Sharing the kinetic energy among the terms of the potential −0.25/r^(3/2) − 2/√r + r⁴

In the continuum in three dimensions, H = −∇² + V(r) (ħ = 1, mass ½), with V(r) = −0.25/r^(3/2) − 2/√r + r⁴. Bound the lowest level E for ℓ = 0, ℓ = 4 and ℓ = 6 by splitting H into three one-term problems. Errors, in brackets, are relative to the kinetic energy.

Bounds are rounded outwards (lower ones down, upper ones up), and the scaled levels ε are rounded down. Errors come from the printed numbers.

Give each term a share x of T = −∇². The lowest level of a sum is at least the sum of the lowest levels, which by scaling are 0.00390625ε/x³ for −0.25/r^(3/2), 2^(4/3) ε/x^(1/3) for −2/√r and x^(2/3) ε for r⁴. Each ε is the level for coefficients of unit size. It depends on λ, where the centrifugal term is (λ² − ¼)/r². Validated node counts bound ε from below. The best shares make ⟨T⟩ equal in the pieces' own ground states. Next, λ²/r² can have its own shares y, so that a piece's kinetic part is proportional to x(−d²/dr² − 1/(4r²)) + yλ²/r², and its own λ is λ√(y/x). The best y make the pieces agree on ⟨1/r²⟩ too. Moments are uncertified, as is a piece's slack, which is its energy in the true state minus its lowest level. Errors are measured from the middle of the true level's interval.

For ℓ = 0, λ = 0.5, and the true level has 0.8990 < E < 0.8991, ⟨T⟩ ≈ 2.98 and ⟨1/r²⟩ ≈ 4.36. With ε = −0.29863, −0.438042 and 3.79967, equal shares give −0.031 − 1.592 + 1.827, or E ≥ 0.20 (23%), and ⟨T⟩ ≈ 0.283, 1.59 and 3.65. Shares 0.185, 0.208 and 0.607 give −0.184 − 1.863 + 2.724, or E ≥ 0.67 (7.7%), with ⟨T⟩ ≈ 2.99, 2.99 and 2.99, and ⟨1/r²⟩ ≈ 7.20, 5.29 and 3.61. With both kinds of share:
term | x | y | own λ | ε | level | ⟨1/r²⟩ | share of slack
−0.25/r^(3/2) | 0.057 | 0.33 | 1.2031 | −0.00762682 | −0.1609 | 4.56 | 37%
−2/√r | 0.16 | 0.279 | 0.66026 | −0.400884 | −1.8607 | 4.56 | 41%
r⁴ | 0.783 | 0.391 | 0.35333 | 3.35731 | 2.8521 | 4.57 | 22%
This sums to E ≥ 0.830 (2.3%), so y removes 70% of the error. The radial function exp(−½(r/b)²) has ⟨H⟩ ≈ 1.5/b² − 0.345684/b^(3/2) − 2.04553/√b + 3.75b⁴. At b = 0.712 that is 2.95891 − 0.57539 − 2.42419 + 0.96372, so E ≤ 0.924 (0.84%).

For ℓ = 4, λ = 4.5, and the true level has 17.49674 < E < 17.49675, ⟨T⟩ ≈ 13.0 and ⟨1/r²⟩ ≈ 0.510. With ε = −0.00000809249, −0.159171 and 19.3012, equal shares give −9×10⁻⁷ − 0.578 + 9.279, or E ≥ 8.7 (68%), and ⟨T⟩ ≈ 7.68×10⁻⁶, 0.578 and 18.6. Shares 0.00923, 0.0322 and 0.95857 give −0.0402 − 1.2607 + 18.7644, or E ≥ 17.463 (0.26%), with ⟨T⟩ ≈ 13.1, 13.1 and 13.1, and ⟨1/r²⟩ ≈ 0.599, 0.567 and 0.509. With both kinds of share:
term | x | y | own λ | ε | level | ⟨1/r²⟩
−0.25/r^(3/2) | 0.00094 | 0.0105 | 15.040 | −0.00000000792959 | −0.03729 | 0.514
−2/√r | 0.01 | 0.0375 | 8.7142 | −0.106627 | −1.24712 | 0.511
r⁴ | 0.98906 | 0.952 | 4.4149 | 18.918 | 18.77977 | 0.511
This sums to E ≥ 17.4953 (0.011%), so y removes 96% of the error. The radial function r⁴ exp(−½(r/b)^2.4) has ⟨H⟩ ≈ 8.680035/b² − 0.10894/b^(3/2) − 1.49916/√b + 14.14372b⁴. At b = 0.816 that is 13.03590 − 0.14779 − 1.65960 + 6.27082, so E ≤ 17.4994 (0.020%).

For ℓ = 6, λ = 6.5, and the true level has 27.137548 < E < 27.137549, ⟨T⟩ ≈ 19.4 and ⟨1/r²⟩ ≈ 0.387. With ε = −0.00000101928, −0.127737 and 28.8151, equal shares give −1×10⁻⁷ − 0.46 + 13.85, or E ≥ 13.3 (71%), and ⟨T⟩ ≈ 9.68×10⁻⁷, 0.464 and 27.7. Shares 0.00498, 0.0203 and 0.97472 give −0.0322 − 1.1799 + 28.3274, or E ≥ 27.115 (0.12%), with ⟨T⟩ ≈ 19.4, 19.4 and 19.4, and ⟨1/r²⟩ ≈ 0.436, 0.419 and 0.387. With both kinds of share:
term | x | y | own λ | ε | level | ⟨1/r²⟩
−0.25/r^(3/2) | 0.00073 | 0.0054 | 17.679 | −0.00000000306853 | −0.030812 | 0.397
−2/√r | 0.006 | 0.0227 | 12.643 | −0.0843527 | −1.169738 | 0.388
r⁴ | 0.99327 | 0.9719 | 6.4297 | 28.4652 | 28.337342 | 0.387
This sums to E ≥ 27.13679 (0.0039%), so y removes 97% of the error. The radial function r⁶ exp(−½(r/b)^2.4) has ⟨H⟩ ≈ 12.39968/b² − 0.0867129/b^(3/2) − 1.39414/√b + 23.05889b⁴. At b = 0.8 that is 19.37450 − 0.12118 − 1.55870 + 9.44492, so E ≤ 27.1396 (0.011%).